Bounds from concavity in the Kondo lattice model on the two-leg ladder at n = 1

Spin-½ electrons move on an infinite one-dimensional lattice with sites A and B in each cell. Each site i also has a localized spin ½, labelled i′. Each cell's bonds, with the far end's cell offset in brackets, are of two types:
  α (legs): A–A(1), B–B(1), with t = 1
  β (rungs): A–B, with t = 0.5
Each site has three bonds.

  H = −Σ_bonds t T_ij + Σ_sites J_K S_i·S_i′,

with T_ij = Σ_σ (c†_iσ c_jσ + h.c.) and S_i the spin at i. Here J_K = 2. There is n = 1 electron per site, and e is the ground-state energy per site. What do energy bounds at other values of J_K prove about w = ⟨∂H/∂J_K⟩ per site, in any ground state at J_K = 2?

Bounds on e and w are rounded outwards (lower ones down, upper ones up), and a tiny safety margin can shift even round values. Gaps come from the printed numbers.

Here w = ⟨S_i·S_i′⟩, averaged over equivalent terms. The ground state at J_K = 2 is a trial state at any other J_K, so e(J_K) ≤ e(2) + (J_K − 2)w. A lower bound at a larger J_K therefore limits w from below, and one at a smaller J_K from above.

Lower bounds come from Anderson's argument. In a symmetry-averaged state equivalent terms have equal means, so one cell of H has the same mean as any cluster operator h with the same total coefficient for each type of term. That mean is at least the lowest level of h over all particle numbers. All sites are equivalent. The coefficients are optimized on the sites A0 B0 A1, and then on A0 B0 A1 B1 A2, there with T_ij and S_i·S_j allowed on further pairs, in 16 s a point. Sites are named by position, so B1 is site B of cell 1. Upper bounds are from matrix-product states of bond dimension up to 56. The gap between the two is given relative to the energy that the upper bound gains over uncorrelated sites, filled at random so as to minimize just the on-site terms.

At J_K = 2, with sites numbered from 1 as listed, the coefficients on three sites round to
  h = −2 T_13 − 0.5 T_12 + 3.53 S_1·S_1′ + 0.47 S_3·S_3′.
With 0, 1, 2, … electrons the lowest levels are about 0.00, −3.78, −4.708, −4.709, −4.708, −3.78, 0.00. The proved minimum gives e ≥ −4.7092/2 ≥ −2.355.

At J_K = 4, the coefficients on three sites round to
  h = −2 T_13 − 0.5 T_12 + 7.62 S_1·S_1′ + 0.38 S_3·S_3′.
The levels are about 0.00, −6.38, −6.791, −6.791, −6.791, −6.38, 0.00. The proved minimum gives e ≥ −6.7913/2 ≥ −3.396.

The table's other lower bounds, including all those on 5 sites, come from separate certificates that are not shown. Unless stated otherwise, what follows uses the better lower bound in each row.
J_K | lower bound, 3 sites | lower bound, 5 sites | upper bound | uncorrelated sites | gap
0 | −2.062 | −1.501 | – | – | –
0.5 | −2.075 | −1.519 | – | – | –
1 | −2.121 | −1.587 | −1.420 | −0.750 | 25%
1.5 | −2.211 | −1.723 | – | – | –
2 | −2.355 | −1.935 | −1.879 | −1.500 | 15%
3 | −2.804 | −2.520 | – | – | –
4 | −3.396 | −3.196 | −3.190 | −3.000 | 3.2%
6 | −4.750 | −4.628 | – | – | –
8 | −6.183 | −6.095 | – | – | –

The chords from J_K = 2 are:
  to 0: w ≤ (−1.879 + 1.501)/2 ≤ −0.189
  to 0.5: w ≤ (−1.879 + 1.519)/1.5 ≤ −0.240
  to 1: w ≤ (−1.879 + 1.587) ≤ −0.292
  to 1.5: w ≤ (−1.879 + 1.723)/0.5 ≤ −0.312
  to 3: w ≥ (−2.520 + 1.879) ≥ −0.641
  to 4: w ≥ (−3.196 + 1.879)/2 ≥ −0.659
  to 6: w ≥ (−4.628 + 1.879)/4 ≥ −0.688
  to 8: w ≥ (−6.095 + 1.879)/6 ≥ −0.703
So −0.641 ≤ w ≤ −0.312, from J_K = 3 and 1.5. The trial state has −0.573 (uncertified). With three sites the range is −0.718 to 0.092.

At J_K = 1 the best chords go to 2 and 0: w ≥ (−1.935 + 1.420) ≥ −0.515 and w ≤ (−1.420 + 1.501) ≤ 0.081, against −0.283 in the trial state.
At J_K = 4 the best chords go to 6 and 3: w ≥ (−4.628 + 3.190)/2 ≥ −0.719 and w ≤ (−3.190 + 2.520) ≤ −0.670, against −0.701 in the trial state.
Thus w falls by at least 0.155 from J_K = 1 to 4. Concavity also fills in the table: e(2.5) is at least the average of −1.935 and −2.520, so at least −2.228, and at most −1.879 + 0.5 × (−0.312) ≤ −2.035.